Two electrons in a double well, in one dimension

Two electrons (ħ = m = 1) move in the continuum on the whole line, in the potential v(x) = −4 exp(−(x + 1.5)²) − 3 exp(−(x − 1.5)²). They have the softened Coulomb repulsion w(r) = 2/√(r² + 1). E is the lowest singlet, and E′ the lowest triplet.

Bounds, including those on v, orbital energies and Onsager's cost, are rounded outwards (lower ones down, upper ones up). Gaps and the percentage recovered come from the printed numbers.

Cutting the line at ±6 with Neumann conditions can only lower E, and v ≥ −0.001 outside. With one or two electrons out there, their repulsion dropped and the rest bounded as below, the energy is at least −2.783 − 0.001 = −2.784 or −2 × 0.001 = −0.002. So a lower bound for |x| < 6 holds on the whole line, up to −2.784.

Inside the cuts, orbitals 1 to 4 have energies of at least −2.783, −1.978, −0.859, −0.297. Dropping w gives E ≥ −2 × 2.783 = −5.566.

Onsager: w is positive definite, so the two electrons with countercharges 1.2 and 0.6 at −1.5 and 1.5 have energy ≥ 0, self-terms included. In place of their repulsion, v gains 1.2w(|x + 1.5|) + 0.6w(|x − 1.5|), at a cost of ½(2 + 1.2² + 0.6²)w(0) + 0.72w(3) ≤ 4.256. The new levels inside the cuts give E ≥ −2 × 0.228 − 4.256 = −4.712, recovering 59% of w's effect (about 1.45).

A preliminary trial state gives E ≤ −4.11. Bazley's inequality w ≥ P[P(w + c)⁻¹P]⁻¹P − c holds for any projection P and shift c > 0. If P keeps the orbital products with energy under the cutoff −4.11 + c, all others stay at or above −4.11, and a finite matrix gives the bound. For the orbitals (1,1) alone, ⟨w⟩ ≈ 1.719 would become 1/0.37236 − 1 ≈ 1.686 at c = 1. The cutoff −3.11 keeps (1,1), (1,2), (1,3) and (2,2), where 1/(w + 1) ≈ [[0.372, −0.014, −0.002, −0.001], [−0.014, 0.600, −0.035, 0.018], [−0.002, −0.035, 0.419, −0.002], [−0.001, 0.018, −0.002, 0.382]]. From unrounded entries and orbital energies, H becomes [[−3.8770, 0.0633, 0.0185, 0.0068], [0.0633, −4.0825, 0.1395, −0.0771], [0.0185, 0.1395, −2.2412, 0.0083], [0.0068, −0.0771, 0.0083, −2.3301]], which gives −4.113. The final trial state's main configurations in the first eight orbitals have these uncertified weights.
orbitals | energy | in that matrix's lowest state | in the final trial state
(1,2) | −2.783 − 1.978 = −4.761 | 0.9285 | 0.9276
(1,1) | −2 × 2.783 = −5.566 | 0.0648 | 0.0613
(1,3) | −2.783 − 0.859 = −3.642 | 0.0048 | 0.0048
(2,3) | −1.978 − 0.859 = −2.837 | left out | 0.0025
(2,2) | −2 × 1.978 = −3.956 | 0.0018 | 0.0018
(1,4) | −2.783 − 0.297 = −3.080 | left out | 0.0017
all others | – | 0.0001 | 0.0003

Rayleigh–Ritz with walls at ±6 gives upper bounds, and gaps are relative to w's effect, 1.45.
c | cutoff | Neumann states | lower | upper | gap | time
1 | −3.11 | 4 | −4.113 | −4.101 | 0.83% | 50 ms
2 | −2.11 | 10 | −4.11132 | −4.11048 | 0.058% | 50 ms
5 | 0.89 | 39 | −4.111151 | −4.111114 | 0.0026% | 60 ms
10 | 5.89 | 106 | −4.1111448 | −4.1111396 | 0.00036% | 80 ms
Neumann cuts at ±2 give −4.944 inside but only −6.357 outside, and walls there give −2.493. Neumann cuts at ±4 give −4.113 inside and −2.791 outside, and walls there give −4.109. Altogether −4.1111448 ≤ E ≤ −4.1111396.

The same method encloses the other state.
state | bound without w (inside the cuts) | main orbitals and weight | lower | upper | minus E
lowest triplet | −4.761 | (1,2), 99% | −4.1019220 | −4.1019129 | [0.0092176, 0.0092319]

Other repulsions give:
w | E | E′ − E
0.2/√(r² + 1) | [−5.39344, −5.39343] | [0.70083, 0.70086]
0.5/√(r² + 1) | [−5.13706, −5.13705] | [0.54470, 0.54472]
1/√(r² + 1) | [−4.71432, −4.71431] | [0.28733, 0.28735]
3/√(r² + 1) | [−3.78589, −3.78587] | [0.00241, 0.00244]